Delsarte–Yudin bounds for 73 particles on the sphere S² with the softened repulsion 1/(r² + 0.06)^(3/2)

N = 73 classical particles lie on the unit sphere in ℝ³, and r is the chord between two. The energy E sums 1/(r² + 0.06)^(3/2) over all 2628 pairs, and E₀ is its minimum.

Bounds are rounded outwards (lower ones down, upper ones up). Gaps come from the printed bounds, and shares of the gap are rounded so that they add up.

With t = x·y = 1 − r²/2, a pair has f(t) = 1/(2.06 − 2t)^(3/2). The zonal polynomials of S² are P₁ = t, P₂ = (3t² − 1)/2, P₃ = (5t³ − 3t)/2, P₄ = (35t⁴ − 30t² + 3)/8, P₅ = (63t⁵ − 70t³ + 15t)/8, P₆ = (231t⁶ − 315t⁴ + 105t² − 5)/16, … By the addition theorem, each structure factor S_k = 1 + (2/73) Σ_pairs P_k(t) is a sum of squares. For h = Σ c_k P_k,
E = 2664.5 c₀ − 36.5 h(1) + Σ_pairs (f − h) + 36.5 Σ_(k≥1) c_k S_k,
so E₀ ≥ 2664.5 c₀ − 36.5 h(1) if h ≤ f and c₁, c₂, … ≥ 0.

Where should h touch f? The uniform moments are ⟨t^j⟩ = 0, 1/3, 0, 1/5, 0, 1/7, 0, 1/9, 0, … If S₁ to S_m vanished, a particle's 72 partners would have Σ t^j = 73⟨t^j⟩ − 1 = −1, 70/3, −1, 68/5, −1, 66/7, −1, 64/9, −1, … up to j = m. Rule m, the Gauss or Radau quadrature for these sums, puts w partners at each root t of a polynomial. As f's derivatives are nonnegative, its Hermite interpolant there is an h ≤ f. Each has c_k ≥ 0, and proves E₀ ≥ 36.5 Σ w f. The last column is the rule's own 1 + Σ w P_(m+1)(t), which no real configuration can make negative. The table skips some m, and its entries are calculated from the unrounded t and w.
m | polynomial | t (w) | f(t) | lower bound | S_(m+1)
1 | 72t + 1 | −0.014 (72) | 0.3315 | 871 | −35
2 | (t + 1)(213t − 67) | −1 (17.99), 0.315 (54.01) | 0.1222, 0.5842 | 1232 | −38
3 | 207t² + 6t − 67 | −0.584 (35.96), 0.555 (36.04) | 0.1725, 1.079 | 1645 | −26
4 | (t + 1)(335t² − 122t − 67) | −1 (7.99), −0.301 (36.84), 0.665 (27.17) | 0.1222, 0.2303, 1.603 | 1935 | −28
5 | 320t³ + 15t² − 186t − 3 | −0.778 (19.95), −0.016 (31.93), 0.747 (20.12) | 0.1454, 0.3304, 2.355 | 2220 | −21
7 | 1995t⁴ + 140t³ − 1650t² − 60t + 159 | −0.864 (12.46), −0.352 (23.36), 0.315 (23.4), 0.830 (12.78) | 0.1357, 0.2176, 0.5854, 3.962 | 2595 | −18
11 | 8547t⁶ + 1386t⁵ − 11025t⁴ − 1260t³ + 3465t² + 210t − 155 | −0.935 (6.06), −0.672 (12.76), −0.262 (16.56), 0.201 (16.62), 0.614 (13.01), 0.891 (7) | 0.1284, 0.1592, 0.2406, 0.4684, 1.319, 6.851 | 2909.9 | −12
14 | degree 8 | −1 (1.03), −0.899 (6.11), …, 0.369 (12.59), 0.681 (9.93), 0.901 (5.97) | 0.1222, 0.1320, …, 0.6577, 1.714, 7.636 | 2948.38 | −1.0
15 | degree 8 | −0.982 (1.88), −0.875 (6.04), …, 0.372 (12.47), 0.682 (9.88), 0.901 (5.96) | 0.1238, 0.1344, …, 0.6621, 1.719, 7.642 | 2948.60 | 14
At m = 16, the rule has a root outside (−1, 1). Rule 15 has S₁₇ = 6.3, S₁₈ = −8.8, S₁₉ = 1.7, S₂₀ = −1.3, S₂₁ = 0.80.

For an explicit h of degree 5, round the nodes to −0.8, −0.8, 0, 0, 0.7, 0.7 (doubled where h is tangent). Calculated unrounded and shown to 4 decimals, f's divided differences are
order 0: 0.1428, 0.1428, 0.3382, 0.3382, 1.865, 1.865
order 1: 0.1171, 0.2443, 0.4926, 2.1811, 8.4774
order 2: 0.159, 0.3104, 2.4123, 8.9946
order 3: 0.1892, 1.4013, 9.4033
order 4: 0.808, 5.3347
order 5: 3.0178
h = 0.1428 + 0.1171(t + 0.8) + 0.159(t + 0.8)² + 0.1892(t + 0.8)²t + 0.808(t + 0.8)²t² + 3.0178(t + 0.8)²t²(t − 0.7)
= 0.3382 + 0.4926t − 0.3731t² + 0.0335t³ + 3.524t⁴ + 3.0178t⁵
= 0.9187 + 1.806 P₁ + 1.765 P₂ + 1.3547 P₃ + 0.8055 P₄ + 0.3832 P₅.
Here f − h = (t + 0.8)²t²(t − 0.7)² f⁽⁶⁾(ξ)/720 ≥ 0, h(1) = 7.0331 and E₀ ≥ 2191.

Rule 15 violates S₁₈ ≥ 0. Linear programs go further, with h ≤ f proved in interval arithmetic.
degree | k > 15 held at S_k ≈ 0 | nearest shells t (w) with w ≥ 0.01, uncertified | lower bound | next S_k ≤ −0.002 (k ≤ 40) | seconds
18 | 18 | 0.376 (12.27), 0.682 (9.83), 0.901 (5.95) | 2948.77 | S₁₉ = −4.3 | 0.09
19 | 17, 18, 19 | 0.382 (11.84), 0.683 (9.77), 0.901 (5.94) | 2948.95 | S₂₀ = −5.4 | 0.09
20 | 17, 18, 19, 20 | 0.408 (9.56), 0.686 (9.54), 0.901 (5.92) | 2949.44 | S₂₁ = −4.6 | 0.1
21 | 17, 18, 19, 20, 21 | 0.45 (6.15), 0.689 (9.26), 0.902 (5.9) | 2949.86 | S₂₂ = −6.1 | 0.1
40 | 17, 18, 19, 20, 21, 22, 23, 24, 25, 26, 29, 30, 31, 34, 35, 36, 37, 38, 39 | 0.629 (5.22), 0.717 (5.41), 0.902 (5.8) | 2951.27 | – | 0.2

The best of 1000 numerical descents has, numerically, the point group C2, 37 kinds of site and the Delaunay coordinations 5 (×12), 6 (×61), with t from −1 to 0.922. Its verified energy gives 2951.27 ≤ E₀ ≤ 2958.35. Random positions average 4712, so the correlation energy (the amount that the upper bound saves) is 1754. Relative to the correlation energy, the gap is 119% at degree 1, 98% at 2, 75% at 3, 58% at 4, 42% at 5, 21% at 7, 2.8% at 11, 0.57% at 14, 0.56% at 15, 0.55% at 18, 0.54% at 19, 0.51% at 20, 0.48% at 21 and 0.40% at 40.

Of the remaining gap of 7.08, Σ (f − h) supplies 48.1% (all shares are uncertified, and from unrounded values). Here the trial's pairs are assigned to the relaxed optimum's nearest shell in t, for the first 7 of 17:
r | partners, relaxed | partners, trial | share of gap
0.442 | 5.80 | 5.89 | 45.2%
0.753 | 5.41 | 5.53 | 2.3%
0.862 | 5.22 | 5.37 | 0.4%
1.111 | 9.39 | 9.1 | 0.2%
1.239 | 4.33 | 5.01 | under 0.1%
1.397 | 4.38 | 3.4 | under 0.1%
1.438 | 6.90 | 6.93 | under 0.1%
The S_k supply 51.9%, with 27.7% from those that the next table leaves out. Forbidding P_k at degree 40 adds the last column to the relative gap. A 0 means zero within the solvers' tolerance.
k | c_k | relaxed S_k | trial S_k | share of gap | loss
1 | 3.39 | 0 | 1.9×10⁻⁷ | under 0.1% | 143%
2 | 4.17 | 0 | 6.3×10⁻⁵ | 0.1% | 111%
10 | 0.693 | 0 | 0.016 | 5.9% | 6.5%
13 | 0.0879 | 0 | 0.043 | 2.0% | 0.89%
14 | 0.0238 | 0 | 0.15 | 1.9% | 0.14%
15 | 0 | 3.1 | 5.9 | 0% | 0
16 | 0 | 10 | 5.1 | 0% | 0
17 | 0.0105 | 0 | 0.85 | 4.6% | 0.031%
18 | 0.0222 | 0 | 0.84 | 9.7% | 0.080%

No slack term can exceed the gap, so a ground state has every r ≥ 0.22 (by interval bounds on the last f − h; the trial's least is 0.394) and S₁ ≤ 7.08/(36.5c₁) ≤ 0.058, or |Σx| ≤ 2.1.